Limits on short-range order in an alloy on the pyrochlore lattice

The infinite pyrochlore lattice has sites (0,0,0), (1,1,0), (1,0,1), (0,1,1), repeated with periods (2,2,0), (2,0,2) and (0,2,2), with metric R² = x² + y² + z². A fraction θ of the sites hold solute atoms (n = 1), and the rest host atoms (n = 0). Each symmetry class of pairs has a mean P = ⟨nᵢnⱼ⟩ and a Warren–Cowley parameter α = (P − θ²)/(θ − θ²).

class | R² | example | pairs per site
1 | 2 | (0,0,0) to (1,1,0) | 3
3 | 8 | (0,0,0) to (−2,2,0), no site at its midpoint | 3

Bound α₃ from both sides, over all arrangements with (θ, α₁) = (1/2, 0.15), (1/3, −0.15), (1/4, 0.8) or (1/3, 0.4).

An inequality that holds in every state of a small cluster can be averaged over all the cluster's symmetry images. That makes it a linear constraint on the moments (θ, P₁, P₃) in any configuration, periodic or not. Below, a, b, c, … are the values on a cluster's sites, in order, and brackets give the classes of their pairs. Coexisting domains of periodic structures attain any weighted mean of their moments.

For (1/2, 0.15), P = (1 + α)/4.
On the equilateral triangle a (0,0,0), b (1,1,0), c (1,0,1) [all pairs in class 1], the integer N = a+b+c has ⟨N⟩ = 3θ and ⟨N²⟩ = 3θ + 6P₁, so (N−1)(N−2) ≥ 0 gives L₁ = 1 − 3θ + 3P₁ ≥ 0.
P₁ = (3θ + L₁ − 1)/3 ≥ 1/6, so α₁ ≥ −1/3. Let I be solute atoms only where y ≡ 1 mod 2 (4-site cell, space group Imma), with moments (1/2, 1/6, 1/2). Pure I attains it.
On (0,0,0), (1,1,0) [in class 1], L₂ = ⟨b(1−a)⟩ = θ − P₁ ≥ 0.
P₁ = θ − L₂ ≤ 1/2, so α₁ ≤ 1. Let II be the pure host, with moments (0, 0, 0). Let III be the pure solute, with moments (1, 1, 1). The mixture (1/2) II + (1/2) III attains it.

Now fix α₁ = 0.15, so that P₁ = 23/80.
On the equilateral triangle a (0,0,0), b (−2,2,0), c (−2,0,2) [all pairs in class 3], (a+b+c−1)(a+b+c−2) ≥ 0 gives L₃ = 1 − 3θ + 3P₃ ≥ 0.
P₃ = (3θ + L₃ − 1)/3 ≥ 1/6, so α₃ ≥ −1/3. Let IV be solute atoms only where 2x + y ≡ 0, 3 mod 4 (8-site cell, space group P4₁22), with moments (1/2, 1/6, 1/6). Let V be solute atoms only at (0,0,0), (1,1,0), (1,5,0), (1,0,1), (0,1,1), (0,2,2), (1,2,3), (0,3,3), with periods (2,0,2), (2,4,−2), (−2,4,2) (16-site cell, space group P2/m), with moments (1/2, 3/8, 1/6). The mixture (21/50) IV + (29/50) V attains it.
On (0,0,0), (−2,2,0) [in class 3], L₄ = ⟨b(1−a)⟩ = θ − P₃ ≥ 0.
P₃ = θ − L₄ ≤ 1/2, so α₃ ≤ 1. The mixture (29/160) II + (51/80) I + (29/160) III attains it. These bounds on α₃ span 67% of a lone pair's range, −1 to 1.

For (1/3, −0.15), P = (1 + 2α)/9, so P₁ = 7/90.
Trivially P₃ ≥ 0, so α₃ ≥ −1/2. Let VI be solute atoms only at (0,0,0), (−3,1,0), (5,1,0), (2,2,0), (0,−3,1), (0,1,1), (1,4,1), (0,5,1), (3,1,2), (1,2,3), (0,0,4), (1,0,5), with periods (2,2,4), (−2,4,2), (4,4,−4) (36-site cell, space group P3₁12), with moments (1/3, 1/18, 0). Let VII be solute atoms only at (1,3,−2), (0,−1,−1), (1,2,−1), (0,0,0), (1,1,0), (1,0,1), (0,1,1), (1,−1,2), (0,2,2), (1,−2,3), (0,3,3), (0,4,4), with periods (4,0,0), (2,6,0), (2,0,6) (36-site cell, space group I4₁/amd), with moments (1/3, 5/27, 0). The mixture (29/35) VI + (6/35) VII attains it.
P₃ = θ − L₄ ≤ 1/3, so α₃ ≤ 1. Let VIII be solute atoms only where x + y − z ≡ 2 mod 4 (4-site cell, space group R-3m), with moments (1/4, 0, 1/4). The mixture (2/15) II + (2/5) VIII + (7/15) I attains it. These bounds on α₃ span 100% of a lone pair's range, −1/2 to 1.

For (1/4, 0.8), P = (1 + 3α)/16, so P₁ = 17/80.
On (−1,−1,0), (0,0,0), (1,0,1) [ab, bc in class 1; ac in a further class 2, with R² = 6], (a−b+c)(a−b+c−1) ≥ 0 gives θ − 2P₁ + P₂ ≥ 0. On a (0,0,0), b (−3,1,0), c (−2,2,0), d (0,1,1), e (−2,0,2) [ad, bc in 1; be, cd, de in 2; ac, ae, ce in 3; ab, bd in a further class 4, with R² = 10], N = a−b+c−d+e has ⟨N⟩ = θ and ⟨N²⟩ = 5θ − 4P₁ + 6P₃ − 6P₂, so N(N−1) ≥ 0 gives 2θ − 2P₁ + 3P₃ − 3P₂ ≥ 0. Adding these two with weights 3 and 1 cancels P₂ and leaves L₅ = 5θ − 8P₁ + 3P₃ ≥ 0.
P₃ = (8P₁ + L₅ − 5θ)/3 ≥ 3/20, so α₃ ≥ 7/15. Let IX be solute atoms only where 9x + 7y + z ≡ 0, 2, 8, 14, 16 mod 24 (24-site cell, space group C2/m), with moments (11/24, 1/3, 1/8). The mixture (47/80) II + (3/10) IX + (9/80) III attains it.
P₃ = θ − L₄ ≤ 1/4, so α₃ ≤ 1. The mixture (111/160) II + (9/80) I + (31/160) III attains it. These bounds on α₃ span 40% of a lone pair's range, −1/3 to 1. They rule out α₃ = 0.

For (1/3, 0.4), P = (1 + 2α)/9, so P₁ = 1/5.
On a cluster of 18 sites, optimized weights (not listed), checked on all 2¹⁸ states, give L₆ = 10 − 17θ − 23P₁ + 69P₃ ≥ 0.
P₃ = (17θ + 23P₁ + L₆ − 10)/69 ≥ 4/1035, so α₃ ≥ −111/230. Let X be solute atoms only at (2,1,−1), (1,2,−1), (0,0,0), (1,1,0), (2,2,0), (1,0,1), (0,1,1), (−1,1,2), with periods (4,4,0), (4,0,4), (0,4,4) (32-site cell, space group C2/m), with moments (1/4, 7/48, 0). The mixture (96/385) X + (45/77) VII + (64/385) IX only reaches −313/770.
P₃ = θ − L₄ ≤ 1/3, so α₃ ≤ 1. The mixture (7/15) II + (2/5) I + (2/15) III attains it. These bounds on α₃ span 99% of a lone pair's range, −1/2 to 1.

The searches whose results were kept took 0.9 s.